10 + 12 unequal charges on the sphere S² with the inverse-cube repulsion 1/r³

22 classical particles lie on the unit sphere in ℝ³: 10 of kind A with charge q = 1 and 12 of kind B with charge q = 10. A pair at chord distance r has the energy qq′ times 1/r³. Enclose the lowest total energy E₀.

Bounds are rounded outwards (lower ones down, upper ones up). Unless stated otherwise, gaps come from the printed bounds, and shares of the gap are rounded so that they add up.

With t = x·y = 1 − r²/2, two unit charges have f(t) = 1/(2 − 2t)^(3/2). The zonal polynomials of S² are P₁ = t, P₂ = (3t² − 1)/2, P₃ = (5t³ − 3t)/2, P₄ = (35t⁴ − 30t² + 3)/8, … By the addition theorem, Σ_ij z_i z_j P_k(t_ij) ≥ 0 for any weights z.

First take z = q. Then any h = Σ c_k P_k ≤ f with c₁, c₂, … ≥ 0 gives E₀ ≥ [16900c₀ − 1210h(1)]/2, as Σq = 130 and Σq² = 1210. That is the Delsarte–Yudin problem for M = 1690/121 ≈ 13.967 equal particles. If their low multipoles vanished, a particle's partners would have Σ t^j = M⟨t^j⟩ − 1, with the uniform average ⟨t^j⟩, that is −1, 3.6556, −1, 1.7934, −1, 0.9953, … The best h of degree m touches f at the nodes t of their Gauss or Radau rule, with weights w, and proves 605 Σ w f. The table uses the unrounded t and w.
m | t (w) | f(t) | lower bound
1 | −0.077 (12.97) | 0.3163 | 2481
2 | −1 (3.17), 0.222 (9.79) | 0.1250, 0.5151 | 3292
3 | −0.626 (6.2), 0.426 (6.77) | 0.1705, 0.8120 | 3964
4 | −1 (1.29), −0.401 (6.15), 0.499 (5.52) | 0.1250, 0.2133, 0.9979 | 4225
5 | −0.858 (2.56), −0.269 (5.35), 0.523 (5.05) | 0.1396, 0.2472, 1.073 | 4295

A single h touches f at the same t for all pairs, whatever their charges. Instead give pairs of the kinds a and b their own h_ab = c_ab + Σ G_k[a, b] P_k ≤ f. If the matrices G_k are positive semidefinite, each multipole term T_k = ½ Σ_ij q_i q_j G_k[a_i, a_j] P_k(t_ij) is nonnegative, and E is a constant plus Σ_pairs qq′(f − h_ab) + Σ T_k. A certificate of degree 4, checked in interval arithmetic, is
h_AA = 0.8229 + 2.458 P₁ + 2.664 P₂ + 2.568 P₃ + 1.664 P₄
h_AB = 0.8919 + 1.793 P₁ + 1.673 P₂ + 1.19 P₃ + 0.543 P₄
h_BB = 0.777 + 1.308 P₁ + 1.051 P₂ + 0.574 P₃ + 0.178 P₄
The G_k pass an exact positivity test, with determinants 0.00022, 0.00094, 0.058, 0.0013. The constant is qq′c_ab for each pair, less ½q² Σ_k G_k[a, a] for each particle:
E₀ ≥ 45 × 0.8229 + 1200 × 0.8919 + 6600 × 0.777 − 5 × 9.354 − 600 × 3.111 = 4322.1405.

Semidefinite programs give the best certificates. The middle columns are the dual optimum's nearest shell with at least 0.05 partners, as t (partners), and are uncertified.
degree | A around A | A around B | B around B | lower bound | seconds
1 | 0.055 (9) | −0.015 (10) | −0.089 (11) | 2484 | 0.08
2 | 0.404 (5.7) | 0.311 (7.63) | 0.203 (8.31) | 3305 | 0.1
4 | 0.762 (6.92) | 0.637 (3.41) | 0.466 (4.94) | 4323 | 0.2
6 | 0.868 (2.27) | 0.717 (2.89) | 0.482 (4.58) | 4518.2 | 0.3
8 | 0.881 (0.26) | 0.734 (3.16) | 0.48 (4.4) | 4543.1 | 0.3
13 | 0.488 (1.92) | 0.743 (3.07) | 0.496 (3.92) | 4570.1 | 0.5
22 | 0.494 (1.81) | 0.742 (3.08) | 0.497 (3.89) | 4570.3 | 1.1

The best of 800 numerical descents (point group C1) has its nearest pairs in these ranges (up to four in a row).
pairs | t (partners) | energy of all such pairs
A around A | 0.89 to 0.84 (1.2), 0.66 (0.2), 0.57 to 0.53 (0.8), 0.46 to 0.43 (0.4) | 63.15
A around B | 0.78 to 0.69 (2.58), 0.37 to 0.27 (1), 0.21 to −0.26 (3.5), −0.44 to −0.69 (1.33) | 1138.82
B around B | 0.55 to 0.45 (3.83), 0.27 to 0.1 (1.17), −0.01 (0.17), −0.27 to −0.54 (3.83) | 3395.79
So 4570.3 ≤ E₀ ≤ 4597.8. Relative to the upper bound, the gap is 6.6% with a single h of degree 5, and with matrices 46% at degree 1, 28% at 2, 6.0% at 4, 1.7% at 6, 1.2% at 8, 0.60% at 13 and 0.60% at 22.

From unrounded values, the last gap comes from f − h on AA pairs (33%), f − h on AB pairs (13%), f − h on BB pairs (12%), T₇ (8%) and other terms, each no larger (34% in all). In the degree-22 certificate, the top eigenvectors of G₁, G₂, …, times the charges, weight a B 6.07, 5.01, 3.84, 2.65, 1.52, 0.51, −0.34, −1.02 times as much as an A, against the charge ratio 10.